A characteristic polynomial for a lattice exciton on a square

The bonds ⟨ij⟩ are 1–2, 1–4, 2–3, 3–4. An electron hops with amplitude −t and a hole with −t′. They have energy U on the same site and V on bonded sites. Enclose the lowest eigenvalue E₀ for
  (a) t = 1; t′ = 3; U = −6; V = 0
  (b) t = 1; t′ = 4; U = −4; V = −2
  (c) t = 2; t′ = 2; U = −3; V = −1
  (d) t = 1; t′ = 2; U = −12; V = −2

Bounds are rounded outwards (lower ones down, upper ones up). Percentages come from the rounded numbers as printed.

(a) Let ψ depend on the particles' sites, in the order named. No off-diagonal element is positive, so by Perron–Frobenius some ground state is nonnegative and has every symmetry. Up to the site permutations (1 2 3 4) and (1 3), the amplitudes (with their weights) are ψ₁ on [1,1] (4), ψ₂ on [1,2] (8), ψ₃ on [1,3] (4). The weight w counts the configurations that share an amplitude. H is symmetric for the squared norm Σ wψ², and ⟨H⟩ = Σ wψ(Hψ)/Σ wψ². On the amplitudes, H acts as
  (Hψ)₁ = −6ψ₁ − 8ψ₂
  (Hψ)₂ = −4ψ₁ − 4ψ₃
  (Hψ)₃ = −8ψ₂
The sums of the principal minors, size by size, are −6; −32 − 32 = −64; 192. So q(x) = det(x − H) = x³ + 6x² − 64x − 192.

Expand about a whole number just below the spectrum: q(−11 + u) = u³ − 27u² + 167u − 93. The roots u are real because H is Hermitian, and positive because the signs alternate. With cₖ the coefficient of uᵏ, Σ 1/u = −c₁/c₀ and Σ 1/u² = (c₁² − 2c₀c₂)/c₀², and each sum exceeds the term of the lowest root. Σ 1/u = 167/93 gives E₀ ≥ −10.4432 (Newton's step), and Σ 1/u² = (167² − 2·93·27)/93² gives E₀ ≥ −11 + 93/√22867 ≥ −10.3850. The quotient of the sums is a weighted mean of the roots, so E₀ ≤ −11 + 167·93/22867 ≤ −10.3208. The trial state ψ = (7, 4, 3) has Hψ = (−74, −40, −32) and ⟨H⟩ = (−2072 − 1280 − 384)/(196 + 128 + 36) = −467/45 ≤ −10.3777.

Hence −10.3850 ≤ E₀ ≤ −10.3777, a gap of 0.17% of the trial energy's depth below the best unsymmetrized configuration (at −6). Numerically (uncertified) E₀ ≈ −10.38297, so the upper bound has 72% of the slack.

(b) Now
  (Hψ)₁ = −4ψ₁ − 10ψ₂
  (Hψ)₂ = −5ψ₁ − 2ψ₂ − 5ψ₃
  (Hψ)₃ = −10ψ₂
The minors add to −4 − 2 = −6; −42 − 50 = −92; 200. So q(x) = x³ + 6x² − 92x − 200 = (x + 2)(x² + 4x − 100). The lowest root is E₀ = −2 − 2√26 ≈ −12.1980.

(c) Now
  (Hψ)₁ = −3ψ₁ − 8ψ₂
  (Hψ)₂ = −4ψ₁ − ψ₂ − 4ψ₃
  (Hψ)₃ = −8ψ₂
The minors add to −3 − 1 = −4; −29 − 32 = −61; 96. So q(x) = x³ + 4x² − 61x − 96.

Now q(−10 + u) = u³ − 26u² + 159u − 86. The roots u are real because H is Hermitian, and positive because the signs alternate. With cₖ the coefficient of uᵏ, Σ 1/u = −c₁/c₀ and Σ 1/u² = (c₁² − 2c₀c₂)/c₀², and each sum exceeds the term of the lowest root. Σ 1/u = 159/86 gives E₀ ≥ −9.4592, and Σ 1/u² = (159² − 2·86·26)/86² gives E₀ ≥ −10 + 86/√20809 ≥ −9.4039. Their quotient gives E₀ ≤ −10 + 159·86/20809 ≤ −9.3428. The trial state ψ = (9, 7, 6) has Hψ = (−83, −67, −56) and ⟨H⟩ = (−2988 − 3752 − 1344)/(324 + 392 + 144) = −47/5 = −9.4.

Hence −9.4039 ≤ E₀ ≤ −9.4, a gap of 0.061% of the trial energy's depth below the best unsymmetrized configuration (at −3). Numerically E₀ ≈ −9.40199, so the upper bound has 51% of the slack.

(d) Now
  (Hψ)₁ = −12ψ₁ − 6ψ₂
  (Hψ)₂ = −3ψ₁ − 2ψ₂ − 3ψ₃
  (Hψ)₃ = −6ψ₂
The minors add to −12 − 2 = −14; 6 − 18 = −12; 216. So q(x) = x³ + 14x² − 12x − 216.

Now q(−14 + u) = u³ − 28u² + 184u − 48. Σ 1/u = 23/6 gives E₀ ≥ −13.7392, and Σ 1/u² = (184² − 2·48·28)/48² gives E₀ ≥ −14 + 48/√31168 ≥ −13.7282. Their quotient gives E₀ ≤ −14 + 184·48/31168 ≤ −13.7166. The trial state ψ = (7, 2, 1) has Hψ = (−96, −28, −12) and ⟨H⟩ = (−2688 − 448 − 48)/(196 + 32 + 4) = −398/29 ≤ −13.7241.

Hence −13.7282 ≤ E₀ ≤ −13.7241, a gap of 0.24% of the trial energy's depth below the best unsymmetrized configuration (at −12). Numerically E₀ ≈ −13.72798, so the upper bound has 95% of the slack.